Delsarte–Yudin and Cohn–Woo three-point bounds for 55 particles on the sphere S⁷ with the long-range repulsion −√r

N = 55 classical particles lie on the unit sphere in ℝ⁸, and r is the chord between two. The energy E sums −√r over all 1485 pairs, and E₀ is its minimum.

Bounds are rounded outwards (lower ones down, upper ones up). The percentages that pairs and triples leave or close come from the printed bounds, and shares of the slack are rounded so that they add up.

With t = x·y = 1 − r²/2, a pair has f(t) = −(2 − 2t)^(1/4). The zonal polynomials of S⁷ are P₁ = t, P₂ = (8t² − 1)/7, P₃ = (10t³ − 3t)/7, P₄ = (40t⁴ − 20t² + 1)/21, P₅ = (56t⁵ − 40t³ + 5t)/21, … By the addition theorem, each structure factor S_k = 1 + (2/55) Σ_pairs P_k(t) is a sum of squares. For h = Σ c_k P_k,
E = 1512.5 c₀ − 27.5 h(1) + Σ_pairs (f − h) + 27.5 Σ_(k≥1) c_k S_k,
so E₀ ≥ 1512.5 c₀ − 27.5 h(1) if h ≤ f and c₁, c₂, … ≥ 0.

Where should h touch f? The uniform moments are ⟨t^j⟩ = 0, 1/8, 0, 3/80, 0, … If S₁ to S_m vanished, a particle's 54 partners would have Σ t^j = 55⟨t^j⟩ − 1 = −1, 47/8, −1, 17/16, −1, … up to j = m. Rule m, the Gauss or Radau quadrature for these sums, puts w partners at each root t of a polynomial. As f's derivatives are nonnegative, its Hermite interpolant there is an h ≤ f. Each has c_k ≥ 0, and proves E₀ ≥ 27.5 Σ w f. The last column is the rule's own 1 + Σ w P_(m+1)(t), which no real configuration can make negative. All entries are calculated from the unrounded t and w.
m | polynomial | t (w) | f(t) | lower bound | S_(m+1)
1 | 54t + 1 | −0.019 (54) | −1.195 | −1774.1 | −6.7
2 | (t + 1)(424t − 39) | −1 (5.46), 0.092 (48.54) | −1.414, −1.161 | −1761.96 | −6.3
3 | 368t² + 56t − 39 | −0.410 (22.35), 0.258 (31.65) | −1.296, −1.104 | −1757.112 | −0.55
4 | (t + 1)(390t² + 34t − 39) | −1 (0.48), −0.363 (23.93), 0.276 (29.6) | −1.414, −1.285, −1.097 | −1756.918 | 1.1
At m = 5, 110t³ + 280t² + 23t − 28 has a root outside (−1, 1). Rule 4 has S₆ = 2.7, S₇ = 0.10, S₈ = 0.86, S₉ = 0.73, S₁₀ = 1.7, and nothing negative up to k = 18, so by duality those degrees add nothing.

For an explicit h of degree 4, round the nodes to −1, −0.4, −0.4, 0.3, 0.3 (doubled where h is tangent). Calculated unrounded and shown to 6 decimals, f's divided differences are
order 0: −1.414214, −1.293569, −1.293569, −1.087757, −1.087757
order 1: 0.201075, 0.230994, 0.294016, 0.388485
order 2: 0.049866, 0.090031, 0.134955
order 3: 0.030896, 0.064177
order 4: 0.0256
h = −1.414214 + 0.201075(t + 1) + 0.049866(t + 1)(t + 0.4) + 0.030896(t + 1)(t + 0.4)² + 0.0256(t + 1)(t + 0.4)²(t − 0.3)
= −1.189478 + 0.297271t + 0.116232t² + 0.069297t³ + 0.0256t⁴
= −1.173989 + 0.31806 P₁ + 0.112903 P₂ + 0.048508 P₃ + 0.01344 P₄.
Here f − h = (t + 1)(t + 0.4)²(t − 0.3)² f⁽⁵⁾(ξ)/120 ≥ 0, h(1) = −0.681078 and E₀ ≥ −1756.93.

Could real particles follow rule 4? Call its shells A, B, C. The polynomials ℓ_a = Σ ℓ_ak P_k that are 1 on shell a and 0 on the others are 0.0308 + 0.1073 P₁ + 1.0765 P₂, 0.3703 − 1.7806 P₁ − 2.1509 P₂, 0.599 + 1.6734 P₁ + 1.0744 P₂. Sums of their products would be uniform averages, so a pair in shell c, at t, would carry 55 Σ ℓ_ak ℓ_bk P_k(t)/n_k − ℓ_a(1)δ_bc − ℓ_b(1)δ_ac triangles with the other sides a and b, where n_k = 1, 8, 35 counts harmonics. The table uses the unrounded t and ℓ, and takes each triangle on one of its sides.
ab on c | Gram determinant | count
AA on A | −4 | −0.635
AB on A | −1.857 | 1.862
AC on A | −0.525 | −1.75
BB on A | −0.527 | −6.988
BC on A | −0.008 | 29.052
CC on A | −0.304 | 2.295
BB on B | 0.51 | 6.81
BC on B | 0.733 | 16.256
CC on B | 0.661 | 12.762
CC on C | 0.814 | 18.243
The count is negative for AA on A, AC on A and BB on A. The count is positive, although a negative determinant forbids the triangle, for AB on A, BC on A and CC on A.

For three distinct particles x, y, z let u = x·y, v = x·z, p = y·z − uv and q = (1 − u²)(1 − v²). The zonal polynomials of the azimuths about x become Q₀ = 1, Q₁ = p, Q₂ = (7p² − q)/6, Q₃ = (3p³ − pq)/2, Q₄ = (33p⁴ − 18p²q + q²)/16, Q₅ = (143p⁵ − 110p³q + 15pq²)/48, … Averaged over triples, M_k[i, j] = 53⟨u^i v^j Q_k⟩ + ⟨u^(i+j) (1 − u²)^k⟩ is positive semidefinite, by the same addition theorem, and the Gram determinant requires q ≥ p². A semidefinite program adds this up to total degree D, and interval arithmetic verifies its bound.
D | moments | nearest shells t (w) with w > 0.06, uncertified | lower bound | seconds
8 | 40 | −1 (0.1), −0.89 (0.6), −0.36 (23.8), 0.28 (29.4), 0.52 (0.1) | −1756.898 | 0.1
10 | 66 | −1 (0.1), −0.82 (0.8), −0.36 (22), −0.14 (2.2), 0.28 (28.8) | −1756.8798 | 0.96
12 | 101 | …, −0.83 (0.2), −0.55 (4.4), −0.31 (20.2), 0.12 (2), 0.29 (27) | −1756.8697 | 3.2
14 | 146 | …, −0.58 (3.1), −0.34 (19.6), −0.1 (2.2), 0.16 (4), 0.3 (24.7) | −1756.8635 | 6.8
16 | 203 | …, −0.4 (4.8), −0.3 (16.2), 0.12 (1.7), 0.25 (12.2), 0.31 (15.3) | −1756.8623 | 17

The best of 1000 numerical descents has, numerically, 39 kinds of site, with t from −0.884 to 0.401. Its verified energy gives −1756.8623 ≤ E₀ ≤ −1756.7952. Random positions average −1741.76, so the correlation energy (the amount that the upper bound saves) is 15.04. Pairs alone leave 0.82% of the correlation energy. Triples close 16.3% of that at D = 8, 31.1% at D = 10, 39.3% at D = 12, 44.4% at D = 14 and 45.4% at D = 16, leaving 0.45%.

At D = 10 the gain over pairs (uncertified) falls to 88% without M₀, 15% without M₁, 35% without M₂ and 29% without M₃. It stays above 95% without any one of q ≥ p², M₄ and M₅. At D = 16, S₁ to S₆ are 0, 0.00012, 0, 0.036, 1.3, 2.2 in the relaxed optimum (where 0 means under 10⁻⁴) and 4.1×10⁻¹⁰, 0.00014, 0.0017, 0.041, 1.6, 1.6 in the trial. On the trial, the certificate's slack comes from penalized triangles (40%), M₃ (27%), M₂ (15%), M₄ (12%) and smaller terms (6%). No pair's slack can exceed the gap, so interval bounds on it show that a ground state has every r ≥ 0.13.